Power iteration with two-sided bounds for two electrons on a strip of three triangles

The bonds ⟨ij⟩ are 1–2, 1–3, 2–3, 2–4, 3–4, 3–5, 4–5. An up and a down electron hop with amplitude −t, and have energy U on the same site and V on bonded sites. Enclose the lowest eigenvalue E₀ for
  (a) t = 2; U = 8; V = 1
  (b) t = 2; U = −2; V = 3
  (c) t = 1; U = 6; V = −2

Bounds are rounded outwards (lower ones down, upper ones up). Percentages come from the rounded numbers as printed.

(a) Let ψ depend on the particles' sites, in the order named. No off-diagonal element is positive, so by Perron–Frobenius some ground state is nonnegative and has every symmetry. Up to the site permutation (1 5)(2 4), and exchanging the electrons, the amplitudes (with their weights) are ψ₁ on [1,1] (2), ψ₂ on [1,2] (4), ψ₃ on [1,3] (4), ψ₄ on [1,4] (4), ψ₅ on [1,5] (2), ψ₆ on [2,2] (2), ψ₇ on [2,3] (4), ψ₈ on [2,4] (2), ψ₉ on [3,3] (1). The weight w counts the configurations that share an amplitude. H is symmetric for the squared norm Σ wψ², and ⟨H⟩ = Σ wψ(Hψ)/Σ wψ². On the amplitudes, H acts as
  (Hψ)₁ = 8ψ₁ − 4ψ₂ − 4ψ₃
  (Hψ)₂ = −2ψ₁ + ψ₂ − 2ψ₃ − 2ψ₄ − 2ψ₆ − 2ψ₇
  (Hψ)₃ = −2ψ₁ − 2ψ₂ + ψ₃ − 2ψ₄ − 2ψ₅ − 2ψ₇ − 2ψ₉
  (Hψ)₄ = −2ψ₂ − 2ψ₃ − 2ψ₅ − 2ψ₇ − 2ψ₈
  (Hψ)₅ = −4ψ₃ − 4ψ₄
  (Hψ)₆ = −4ψ₂ + 8ψ₆ − 4ψ₇ − 4ψ₈
  (Hψ)₇ = −2ψ₂ − 2ψ₃ − 2ψ₄ − 2ψ₆ − ψ₇ − 2ψ₈ − 2ψ₉
  (Hψ)₈ = −4ψ₄ − 4ψ₆ − 4ψ₇ + ψ₈
  (Hψ)₉ = −8ψ₃ − 8ψ₇ + 8ψ₉

For any positive ψ, E₀ lies between the least and the greatest ratio Hψ/ψ (Collatz–Wielandt), taken entry by entry. A well-chosen constant minus H amplifies the ground state. Apply 8 − H repeatedly, removing common factors. Each row gives valid bounds, rounded outwards, with the first entry that sets each, and the best are kept:
ψ | Hψ | least ratio | greatest ratio
(1, 1, 1, 1, 1, 1, 1, 1, 1) | (0, −9, −11, −10, −8, −4, −13, −11, −8) | −13.0000 (ψ₇) | 0.0000 (ψ₁)
(8, 17, 19, 18, 16, 12, 21, 19, 16) | (−80, −139, −173, −184, −148, −132, −223, −185, −192) | −12.0000 (ψ₉) | −8.1764 (ψ₂)
(144, 275, 325, 328, 276, 228, 391, 337, 320) | (−1248, −2557, −3143, −3208, −2612, −2188, −4017, −3451, −3168) | −10.2737 (ψ₇) | −8.6666 (ψ₁)
The last ψ has ⟨H⟩ = −23528794/2394190 ≤ −9.8274.

Hence −10.2737 ≤ E₀ ≤ −9.8274, a gap of 4.5% of the trial energy's depth below the best unsymmetrized configuration (at 0). Numerically (uncertified) E₀ ≈ −9.8431, so the lower bound has 96% of the slack.

(b) Now
  (Hψ)₁ = −2ψ₁ − 4ψ₂ − 4ψ₃
  (Hψ)₂ = −2ψ₁ + 3ψ₂ − 2ψ₃ − 2ψ₄ − 2ψ₆ − 2ψ₇
  (Hψ)₃ = −2ψ₁ − 2ψ₂ + 3ψ₃ − 2ψ₄ − 2ψ₅ − 2ψ₇ − 2ψ₉
  (Hψ)₄ = −2ψ₂ − 2ψ₃ − 2ψ₅ − 2ψ₇ − 2ψ₈
  (Hψ)₅ = −4ψ₃ − 4ψ₄
  (Hψ)₆ = −4ψ₂ − 2ψ₆ − 4ψ₇ − 4ψ₈
  (Hψ)₇ = −2ψ₂ − 2ψ₃ − 2ψ₄ − 2ψ₆ + ψ₇ − 2ψ₈ − 2ψ₉
  (Hψ)₈ = −4ψ₄ − 4ψ₆ − 4ψ₇ + 3ψ₈
  (Hψ)₉ = −8ψ₃ − 8ψ₇ − 2ψ₉

Apply 3 − H repeatedly:
ψ | Hψ | least ratio | greatest ratio
(1, 1, 1, 1, 1, 1, 1, 1, 1) | (−10, −7, −9, −10, −8, −14, −11, −9, −18) | −18.0000 (ψ₉) | −7.0000 (ψ₂)
(13, 10, 12, 13, 11, 17, 14, 12, 21) | (−114, −108, −128, −118, −100, −178, −156, −140, −250) | −11.9048 (ψ₉) | −8.7692 (ψ₁)
(153, 138, 164, 157, 133, 229, 198, 176, 313) | (−1514, −1388, −1692, −1618, −1284, −2506, −2156, −1808, −3522) | −11.2524 (ψ₉) | −9.6541 (ψ₅)
The last ψ has ⟨H⟩ = −8291162/786171 ≤ −10.5462.

Hence −11.2524 ≤ E₀ ≤ −10.5462, a gap of 8.3% of the trial energy's depth below the best unsymmetrized configuration (at −2). Numerically E₀ ≈ −10.5739, so the lower bound has 96% of the slack.

(c) Now
  (Hψ)₁ = 6ψ₁ − 2ψ₂ − 2ψ₃
  (Hψ)₂ = −ψ₁ − 2ψ₂ − ψ₃ − ψ₄ − ψ₆ − ψ₇
  (Hψ)₃ = −ψ₁ − ψ₂ − 2ψ₃ − ψ₄ − ψ₅ − ψ₇ − ψ₉
  (Hψ)₄ = −ψ₂ − ψ₃ − ψ₅ − ψ₇ − ψ₈
  (Hψ)₅ = −2ψ₃ − 2ψ₄
  (Hψ)₆ = −2ψ₂ + 6ψ₆ − 2ψ₇ − 2ψ₈
  (Hψ)₇ = −ψ₂ − ψ₃ − ψ₄ − ψ₆ − 3ψ₇ − ψ₈ − ψ₉
  (Hψ)₈ = −2ψ₄ − 2ψ₆ − 2ψ₇ − 2ψ₈
  (Hψ)₉ = −4ψ₃ − 4ψ₇ + 6ψ₉

Apply 5 − H repeatedly:
ψ | Hψ | least ratio | greatest ratio
(1, 1, 1, 1, 1, 1, 1, 1, 1) | (2, −7, −8, −5, −4, 0, −9, −8, −2) | −9.0000 (ψ₇) | 2.0000 (ψ₁)
(3, 12, 13, 10, 9, 5, 14, 13, 7) | (−32, −69, −81, −61, −46, −48, −102, −84, −66) | −10.6667 (ψ₁) | −5.1111 (ψ₅)
(47, 129, 146, 111, 91, 73, 172, 149, 101) | (−268, −807, −943, −687, −514, −462, −1225, −1010, −666) | −7.1221 (ψ₇) | −5.6483 (ψ₅)
The last ψ has ⟨H⟩ = (−25192 − 416412 − 550712 − 305028 − 93548 − 67452 − 842800 − 300980 − 67266)/(4418 + 66564 + 85264 + 49284 + 16562 + 10658 + 118336 + 44402 + 10201) ≤ −6.5798.

Hence −7.1221 ≤ E₀ ≤ −6.5798, a gap of 12% of the trial energy's depth below the best unsymmetrized configuration (at −2). Numerically E₀ ≈ −6.6191, so the lower bound has 93% of the slack.